Bounds on ground-state correlations in the depleted Kondo model on the square lattice at n = 3/4

Spin-½ electrons move on an infinite two-dimensional lattice with sites A and B in each cell. Each site i of kind B also has a localized spin ½, labelled i′. Each cell's bonds, with the far end's cell offset in brackets, are A–B, B–A(1,0), B–A(0,1), B–A(1,1). Each site has four bonds.

  H = −Σ_bonds t T_ij + Σ_sites J_K S_i·S_i′,

with T_ij = Σ_σ (c†_iσ c_jσ + h.c.), n_i = n_i↑ + n_i↓ and S_i the spin at i. Here t = 1; J_K = 0 on A; J_K = 1.5 on B. There are n = 3/4 electrons per site, or 3/2 per cell, and e is the ground-state energy per site. What can be proved about ⟨S(B00)·S(B00′)⟩ and ⟨d(B00)⟩, with d_i = n_i↑ n_i↓, and about other local means, in any ground state averaged over the translations and point symmetries of H? Sites are named by position, so B10 is site B of cell (1,0).

Bounds and proved ranges are rounded outwards (lower ends down, upper ends up), and a tiny safety margin can shift even round values. Percentages and ratios come from the printed numbers.

Averaging also over spin rotations changes none of the means bounded here. The state's expectation values (moments) have the given density, and obey four more kinds of constraint. Minimizing and maximizing a mean over all symmetric moments that do so is a semidefinite program, whose dual certifies the range.

Positivity: ⟨O†O⟩ ≥ 0 for every O on one bond, and for all linear combinations of the following. Operators are taken from windows: those of radius 0 to 3, counted in bonds, around the site B00 hold 1, 5, 13 and 25 sites. The largest supplies c_i; {b_i, S_i′ c_i}. That of radius 1 supplies S_i; {n_i, n_i², S_i S_i′}; c_i c_i; c†_i c_j; c_i c_j; ñ_i c_j; S_i c_j; c†_i c_j c_j; S_i S_j; c†_i c_j c_k. Here a pair i, j is a bond; a triple i, j, k is any three connected sites; ñ_i = n_i − 1; b_iσ = (2n_i,−σ − 1)c_iσ. Adjoints and all spin components are included, and an index may be primed. These involve 716 moments and give e ≥ −1.740.

Energy: a ground state lies below every trial state. Uncorrelated sites, filled at random so as to minimize just the on-site terms, have energy −0.5625. A Fermi sea among frozen local spins (a net spin of 0.19 per site) gives e ≤ −1.572. Separate strips holding 3/4 of the bonds, in matrix-product states of bond dimension 50, give e ≤ −1.454. So the moments' energy is held below −1.572.

Stationarity: ⟨[H, O]⟩ = 0 for every number-conserving O. A search among O of low degree gave 24 independent equations with no new moments, raising the bound to −1.736. An example follows. We write S_ij = ½ c†_i σ c_j + h.c. (σ being the Pauli matrices).
O = Σ_σ c†_iσ c_jσ − h.c., with i = B11, j = A11, gives after merging equivalent terms
  −2⟨n(A11)⟩ + 2⟨n(B11)⟩ − 2⟨T(A11,A12)⟩ − ⟨T(A11,A22)⟩ + 2⟨T(B01,B11)⟩ + ⟨T(B00,B11)⟩ + 1.5⟨S(B11′)·S(A11,B11)⟩ = 0.
Without stationarity, the moments found at the lowest and highest ⟨S(B00)·S(B00′)⟩ make it 0.03 and 0.10.

Stability: the state is a ground state of H − μN for some chemical potential μ, so ⟨O†[H − μN, O]⟩ ≥ 0. This is imposed for linear combinations of one-site operators from the window of radius 1. Since μ is unknown, they have to conserve N. For Hermitian O it is the sum rule ⟨[O, [H, O]]⟩ ≥ 0, and with X_ij = Σ_σ (c†_iσ c_jσ + h.c.) n_i,−σ:
  O = n(B00) gives 4⟨T(A00,B00)⟩ ≥ 0;
  O = d(B00) gives 4⟨X(B00,A00)⟩ ≥ 0;
  O = Sᶻ(B00) gives ⟨T(A00,B00)⟩ − ⟨S(B00)·S(B00′)⟩ ≥ 0.

The table has the proved ranges as constraints are added, and then as some are weakened again.
constraints | ⟨S(B00)·S(B00′)⟩ | ⟨d(B00)⟩ | seconds
single bonds and energy | −0.699 to 0.224 | 0.000 to 0.646 | <0.1
positivity and energy | −0.503 to 0.083 | 0.016 to 0.354 | 12
+ stationarity | −0.436 to 0.043 | 0.055 to 0.272 | 12
+ stability | −0.436 to −0.058 | 0.055 to 0.272 | 12
no energy ceiling | −0.599 to 0.001 | 0.000 to 0.564 | 11
no energy ceiling and no stability | −0.616 to 0.250 | 0.000 to 0.574 | 11
For ⟨S(B00)·S(B00′)⟩, stationarity narrows the range by 18%, and stability then narrows it by 21%. With no ceiling it is 1.6 times as wide, and there stability cuts 31% of the range. For ⟨d(B00)⟩, stationarity narrows the range by 36%. With no ceiling it is 2.6 times as wide.

With all constraints, and P_ij = c†_i↑ c†_i↓ c_j↓ c_j↑ + h.c., the proved ranges are these, beside uncertified values.
mean | bonds apart | proved range | best trial state
⟨n(B00)⟩ | 0 | 0.629 to 1.059 | 0.769
⟨n(A00)⟩ | 0 | 0.441 to 0.871 | 0.731
⟨d(B00)⟩ | 0 | 0.055 to 0.272 | 0.142
⟨d(A00)⟩ | 0 | 0.011 to 0.301 | 0.133
⟨T(A00,B00)⟩ | 1 | 0.622 to 0.816 | 0.772
⟨T(A00,A11)⟩ | 2 | −0.491 to 0.572 | −0.035
⟨T(A00,A01)⟩ | 2 | −0.206 to 0.489 | 0.276
⟨S(B00)·S(B00′)⟩ | 0 | −0.436 to −0.058 | −0.039
⟨S(A00)·S(B00)⟩ | 1 | −0.169 to 0.039 | −0.057
⟨S(A00)·S(A11)⟩ | 2 | −0.434 to 0.198 | 0.00004
⟨S(A00)·S(A01)⟩ | 2 | −0.290 to 0.183 | −0.007
⟨n(A00) n(B00)⟩ | 1 | 0.252 to 0.727 | 0.488
⟨n(A00) n(A01)⟩ | 2 | 0.000 to 1.297 | 0.524
⟨n(A00) n(A11)⟩ | 2 | 0.000 to 1.316 | 0.534
⟨P(A00,B00)⟩ | 1 | −0.102 to 0.251 | 0.074

The sign of the spin correlation is antiferromagnetic for ⟨S(B00)·S(B00′)⟩, and left open for ⟨S(A00)·S(B00)⟩, ⟨S(A00)·S(A11)⟩ and ⟨S(A00)·S(A01)⟩. The best trial state, which need not be stationary or stable, lies outside the range for ⟨S(B00)·S(B00′)⟩. The energy itself is known to 16% of the 1.010 gained over the uncorrelated sites: −1.736 ≤ e ≤ −1.572.